Proving the ground-state spin of a ligand-centred triangle of ions of spin 1/2, 1 and 1, with an extra electron as the hopping varies

The cluster has seven orbitals and 10 electrons, with model parameters in eV:
- ion A: orbital d₁ at ε = −5; U = 8
- ions B and C: orbitals d₁ and d₂ at ε = −11; U = 8, J = 1
- ligand L: orbitals x and y at ε = −6; U = 4, J = 1.2
Each atom has Σ εᵢnᵢ + U Σ nᵢ↑nᵢ↓, plus Kanamori's (U − 5J/2)nᵢnⱼ − 2J Sᵢ·Sⱼ + J(c†ᵢ↑c†ᵢ↓cⱼ↓cⱼ↑ + h.c.) for each pair of its orbitals. The hopping −t Σσ (c†ᵢσ cⱼσ + h.c.) has t = 1.2 for A(d₁)–L(x); t = −0.6 for B(d₁)–L(x) and C(d₁)–L(x); t = 1.04 for B(d₁)–L(y); t = −1.04 for C(d₁)–L(y).

Let H(λ) be this Hamiltonian with every hopping multiplied by λ. E(S) is the finite model's lowest energy with 10 electrons and total spin S. Which spin is lowest at each point of 1.2 ≤ λ ≤ 2.4?

Lower bounds are rounded down, intervals where the spin is proved are rounded inwards, and those that contain a crossing outwards. Percentages come from the printed intervals.

Values on a grid prove nothing in between, but each E is a minimum of functions linear in λ, and so is concave. It therefore lies above the chord through any two lower bounds, between their points, and below the straight line ⟨H(λ)⟩ of any one trial state, whose slope is that state's hopping energy per unit λ. The lower bounds below come from verified Cholesky factorizations (the numbers of multiplets are 196 for S = 0, 210 for S = 1 and 35 for S = 2; 0.3 s in all), and the lines from the lowest state at each point, rounded upwards.

λ | E(0) ≥ | line above E(0) | E(1) ≥ | line above E(1) | E(2) ≥ | line above E(2)
1.2 | −49.4416 | −46.833 − 2.1737λ | −49.5236 | −46.9778 − 2.1214λ | −49.6198 | −46.9568 − 2.219λ
1.5 | −50.1472 | −46.3657 − 2.5209λ | −50.2410 | −46.1231 − 2.7452λ | −50.3161 | −46.7015 − 2.4096λ
1.68 | −50.6177 | −46.0753 − 2.7037λ | −50.7551 | −45.7813 − 2.9605λ | −50.7575 | −46.5705 − 2.4921λ
1.8 | −50.9490 | −45.8791 − 2.8165λ | −51.1179 | −45.5667 − 3.0839λ | −51.0594 | −46.4916 − 2.5375λ
2.05 | −51.8800 | −43.0723 − 4.2963λ | −51.9164 | −45.1628 − 3.2944λ | −51.7037 | −46.346 − 2.6134λ
2.085 | −52.0308 | −43.0237 − 4.3199λ | −52.0322 | −45.111 − 3.3194λ | −51.7953 | −46.3274 − 2.6224λ
2.4 | −53.4222 | −42.6034 − 4.5077λ | −53.1090 | −44.6926 − 3.5067λ | −52.6326 | −46.1778 − 2.6894λ

The lines above E(2) from λ = 1.2 and 1.5 meet at λ ≈ 1.33945, at a height of −49.9290. The nearest rival chord, under E(1), is at −49.8571 there and clears both ends too, so S = 2 on that whole interval. Between λ = 1.68 and 1.8, the chord under E(1) minus the line −46.5705 − 2.4921λ above E(2) goes from 0.002128 to −0.06162, which gives S = 2 from 1.68 up to 1.6840. Between λ = 1.8 and 1.68, the chord under E(2) minus the line −45.5667 − 3.0839λ above E(1) goes from 0.05832 to −0.009848, which gives S = 1 from 1.8 down to 1.698. Between λ = 2.4 and 2.085, the chord under E(1) minus the line −42.6034 − 4.5077λ above E(0) goes from 0.31288 to −0.0302455, which gives S = 0 from 2.4 down to 2.113. The points were chosen one at a time, each near the middle of a long stretch that was still open. Using every interval's chords and the lines from its two ends, they decide this much:

point added | proved | share of the range left open
1.2 and 2.4 | S = 2 on (1.2, 1.32); S = 0 on (2.2, 2.4) | 73%
1.8 | S = 2 on (1.2, 1.41); S = 1 on (1.72, 1.96); S = 0 on (2.14, 2.4) | 41%
1.5 | S = 2 on (1.2, 1.64); S = 1 on (1.71, 1.96); S = 0 on (2.14, 2.4) | 21%
2.05 | S = 2 on (1.2, 1.647); S = 1 on (1.704, 2.082); S = 0 on (2.092, 2.4) | 5.6%
1.68 | S = 2 on (1.2, 1.684); S = 1 on (1.686, 2.082); S = 0 on (2.092, 2.4) | 1.0%
2.085 | S = 2 on (1.2, 1.684); S = 1 on (1.6858, 2.086); S = 0 on (2.0867, 2.4) | 0.21%

The quintet and the triplet cross somewhere in 1.6840 ≤ λ ≤ 1.6858. At λ = 1.68 their lines' slopes are −2.4921 and −2.9605, so raising λ favours the triplet. The triplet and the singlet cross somewhere in 2.0860 ≤ λ ≤ 2.0867. At λ = 2.085 their lines' slopes are −3.3194 and −4.3199, so raising λ favours the singlet.